Ground state of 22 particles with the Riesz repulsion 1/r² in an annulus

22 identical classical particles are confined to the flat annulus 0.5 ≤ ρ ≤ 1. Each of the 231 pairs adds v = 1/r², with r the straight-line distance. Enclose the lowest energy E₀ over all configurations.

Bounds, including the cost of any other n, are rounded outwards (lower ones down, upper ones up). Gaps come from the printed bounds.

The tangent in r² at r = 1.45 gives v ≥ 0.95124 − 0.22622r² (rounded outwards). All points lie in a ball of squared radius 1, so Σ_pairs r² ≤ 484, and E₀ ≥ 110. A regular 22-gon at ρ = 1 has the distances 0.285, 0.563, 0.831, 1.081, 1.31, 1.511, 1.683, 1.819, 1.919, 1.98, 2. Unrounded, they give v = 12.34, 3.150, 1.449, 0.8553, 0.5830, 0.4377, 0.3533, 0.3021, 0.2716, 0.2552, 0.2500, so E₀ ≤ 443.

The best of 600 numerical descents (2 mirror lines), with its particles grouped by ρ, and with distances and energies from the unrounded positions:
particles | ρ | azimuths φ (°) | nearest r | Σv within
6 | 0.5 | 49 109 169 229 289 349 | 0.5 | 35.000
16 | 1 | 0 22 45 67 90 112 135 157 180 202 225 247 270 292 315 337 | 0.388 | 170.010
Pairs between rows add 127.980. The total, verified and rounded up, gives E₀ ≤ 332.990.

Let K(x, x′) = Σ_m K_m(ρ, ρ′) cos m(φ − φ′). If each K_m is a positive semidefinite form in a few functions of ρ, then Σ_ij K, with i = j included, is a sum of squares. Subtracting it and sharing the one-body terms among the pairs gives E₀ ≥ 231 min [v − 2K(x, x′) + W(x) + W(x′)] with W = −K(x, x)/21. With functions adapted to the trial configuration above, a semidefinite program picks K at sampled positions, and the minimum is then bounded rigorously on small cells that cover all positions. Its dual, the relaxed optimum, is a pair distribution that no configuration need have. The table gives its (uncertified) particle count and mean ρ in zones cut midway between the rows above. Gaps are relative to 22a|v′(a)| = 292, with a = 0.388 the median nearest distance.
functions for m = 0, 1, … | relaxed optimum | lower bound | gap | seconds
3 2 1 1 1 | 0.13 at 0.57, 21.87 at 1 | 238.7 | 32% | 5.8
3 2 2 2 2 1 1 1 | 4.43 at 0.5, 17.57 at 1 | 303.5 | 10% | 6.0
4 3 3 3 3 3 2 2 1 1 1 1 1 | 5.97 at 0.5, 16.03 at 1 | 330.56 | 0.83% | 6.1
6 5 5 4 4 4 4 4 3 3 3 2 2 1 1 1 1 1 | 6.03 at 0.5, 15.97 at 1 | 332.842 | 0.051% | 5.7
7 6 6 6 6 6 6 5 5 5 5 4 4 4 3 3 3 2 2 2 2 1 1 1 1 | 6.01 at 0.5, 15.99 at 1 | 332.861 | 0.044% | 8.3

A harmonic costs nothing on a thin ring where its own sum vanishes. On the trial's largest row, the unrounded angles give Σ_ij cos m(φ − φ′) = 0, 9×10⁻⁸, 0, 1×10⁻⁵, 0, 0.01, 0, 9×10⁻⁹, 0, 0.02, 0, 0.0001, 0, 5×10⁻⁶ for m = 1 to 14. Most of the best kernel's gap of 0.129 is lost in passing from sampled positions to whole cells.

The number n of particles with ρ < 0.75 is 6 in the trial and 6.01 in the best kernel's relaxed optimum. Once n is fixed, pairs with two, one or no particles there can have separate minima. For n = 6 a new kernel gives 15 × 1.218539 + 96 × 1.4571 + 120 × 1.456228 ≥ 332.907. One more kernel is made for n = 0 to 5 together and one for n = 7 to 22 together (30 s in all), and each n takes the best bound from any kernel, the earlier ones included:
n | E, at least
0 to 3 | 351.633
4 | 344.736
5 | 337.191
6 | 332.907
7 | 335.519
8 | 340.547
9 to 22 | 345.465
Every ground state thus has n = 6, and any other n costs at least 2.5 more. In all, 332.907 ≤ E₀ ≤ 332.990, a gap of 0.028% against the tangent's 76%.